A lower bound from overlapping impurity models for a 10-site piece of the triangular lattice in the Hubbard model

The sites, with one orbital each, lie on a triangular grid:

 1   2
   3   4   5   6
 7   8       9
      10

The 14 nearest-neighbour bonds are 1–2–3–4–5–6, 7–8, 1–3, 2–4, 3–7, 3–8, 4–8, 5–9, 6–9 and 8–10. The Hamiltonian is H = −t Σ hᵢⱼ + U Σ nᵢ↑nᵢ↓, where hᵢⱼ = Σσ (c†ᵢσ cⱼσ + h.c.) hops along a bond. Here t = 1 and U = 1, so energies are in units of t.

We bound E₀, the lowest energy of this finite lattice model with eight electrons, by writing H as small impurity models plus free electrons.

Bounds are rounded outwards (lower ones down, upper ones up). Gaps and their percentages come from the printed numbers.

The one-electron levels are −3.352, −2.066, −1.233, −0.292, −0.092, 1 (twice), 1.217, 1.669 and 2.149, so eight free electrons close a shell below a gap of 0.200. The best determinant found, with Sᶻ = 1, gives −12.278 and a Lanczos vector of spin 0 over 44,100 determinants gives E₀ ≤ −12.403. The difference, 0.125, serves as the correlation energy.

Let P be the spin-summed density matrix of free electrons at a temperature τ. For τ = 0.2, the best of seven tried for single sites, the chemical potential is −0.19 and the occupations, each rounded from its full value, are over 1.99 (×2), 1.99, 1.24, 0.76, 0.01 (×2) and under 0.01 (×3). In P, site i is tied to just one other orbital, its bath fᵢ ∝ Σ Pᵢⱼcⱼ over j ≠ i. Since n↑n↓ = 0.5(n − 1)² + 0.5(n − 1), we take from H, for each site, the two-orbital piece 0.5(nᵢ − 1)² − vΣσ(c†ᵢσfᵢσ + h.c.) + a(nᵢ − 1) + b(Σσ f†ᵢσfᵢσ − 1), with fᵢ normalized. What remains has no interaction, and the lowest energies of all the parts add up to a lower bound, although the fᵢ overlap. A piece's lowest energy is taken over all electron numbers. Below, fᵢ is row i of 100P, rounded and without its smallest entries, for the first of the equivalent sites; v, a and b are tuned; and the slack is the piece's mean in the symmetry-averaged trial state less its bound.

sites | fᵢ ∝ | v | a | b | energy ≥ | slack
1 | 64c₂ + 46c₃ − 22c₈ − 16c₁₀ − 15c₅ − 5c₄ + 4c₆ + 4c₉ − 3c₇ | 0.21 | 0.4 | 0.13 | −0.2639 | 0.045
2 | 64c₁ + 45c₃ + 42c₄ − 22c₇ − 18c₁₀ − 14c₈ − 8c₆ − 8c₉ + 6c₅ | 0.45 | 0.43 | 0.09 | −0.7200 | 0.032
3 | 46c₁ + 46c₇ + 45c₂ + 36c₈ + 31c₄ − 5c₁₀ − 3c₅ − 3c₆ − 3c₉ | 0.38 | 0.66 | 0.27 | −0.6004 | 0.042
4 | 44c₅ + 42c₂ + 34c₈ + 31c₃ − 11c₇ + 6c₁₀ − 5c₁ − 3c₆ − 3c₉ | 0.19 | 0.32 | 0.12 | −0.2181 | 0.085
5 | 57c₆ + 57c₉ + 44c₄ − 15c₁ − 14c₇ + 6c₂ − 4c₁₀ − 3c₃ + 3c₈ | 0.35 | 0.33 | 0.04 | −0.5217 | 0.036
6, 9 | 69c₉ + 57c₅ − 8c₂ + 6c₇ − 5c₈ + 4c₁ − 3c₃ − 3c₄ | 0.35 | 0.65 | 0.25 | −0.5536 | 0.036
7 | 55c₈ + 46c₃ − 22c₂ − 14c₅ − 11c₄ + 6c₆ + 6c₉ − 3c₁ + 3c₁₀ | 0.2 | 0.36 | 0.14 | −0.2442 | 0.108
8 | 60c₁₀ + 55c₇ + 36c₃ + 34c₄ − 22c₁ − 14c₂ − 5c₆ − 5c₉ + 3c₅ | 0.72 | 0 | −0.25 | −1.2267 | 0.025
10 | 60c₈ − 18c₂ − 16c₁ + 6c₄ − 5c₃ − 4c₅ + 3c₇ | 0.09 | 0.33 | 0.03 | −0.0770 | 0.065

The 10 pieces add up to at least −4.9792. H's one-body matrix less theirs has eigenvalues e = −3.0248, −1.9789, −0.6066, −0.4929, −0.4912, −0.3301, −0.0794, 0.1414, 0.5089 and 1.1536, and the remainder is Σ e(n − 1) over those orbitals, plus (U/2)(8 − 10) = −1. With 8 electrons Σ e(n − 1) is at least −7.007, so E₀ ≥ −1 − 7.007 − 4.9792 = −12.9862. The 10 pieces' slacks add up to 0.510, which is 87% of the 0.5832 between this and the upper bound. The pieces take so much hopping that the gap at the Fermi level shrinks from 0.200 to almost nothing in the remainder.

With P unrounded, τ sets how far the baths reach. A piece can also be a bond with its baths (orthogonalized to it and each other), any one-body terms and tuned shares of U. Each bound is found and verified in about 0.2 s for sites and 1.0 s for bonds, and gaps are shares of the correlation energy.

τ | neighbours' share of Σ Pᵢⱼ², i ≠ j | E₀ ≥ from 10 sites | gap | E₀ ≥ from 14 bonds | gap
0.1 | 90% | −12.999 | 477% | −12.584 | 145%
0.2 | 93% | −12.969 | 453% | −12.593 | 152%
0.3 | 94% | −12.988 | 468% | −12.597 | 155%
0.5 | 96% | −13.037 | 507% | −12.606 | 162%
0.7 | 98% | −13.069 | 533% | −12.619 | 173%
1 | 99% | −13.095 | 554% | −12.636 | 186%
2 | 99.9% | −13.144 | 593% | −12.658 | 204%

Without baths, the bounds and gaps are −13.880 (1182%) for sites, −13.449 (837%) for bonds, −13.030 (502%) for triples and −12.777 (299%) for connected sets of four. At best, −12.584 ≤ E₀ ≤ −12.403. At other U, the best of those temperatures give:

U | best determinant | E₀ ≤ | τ | E₀ ≥ from sites | gap | τ | E₀ ≥ from bonds | gap
0.5 | −13.0585 | −13.0998 | 0.1 | −13.3332 | 565% | 0.1 | −13.1640 | 155%
2 | −10.929 | −11.307 | 0.3 | −12.317 | 267% | 0.7 | −11.685 | 100%
4 | −8.618 | −9.743 | 0.5 | −11.390 | 146% | 1 | −10.389 | 57%
8 | −6.137 | −8.052 | 0.7 | −10.544 | 130% | 2 | −9.072 | 53%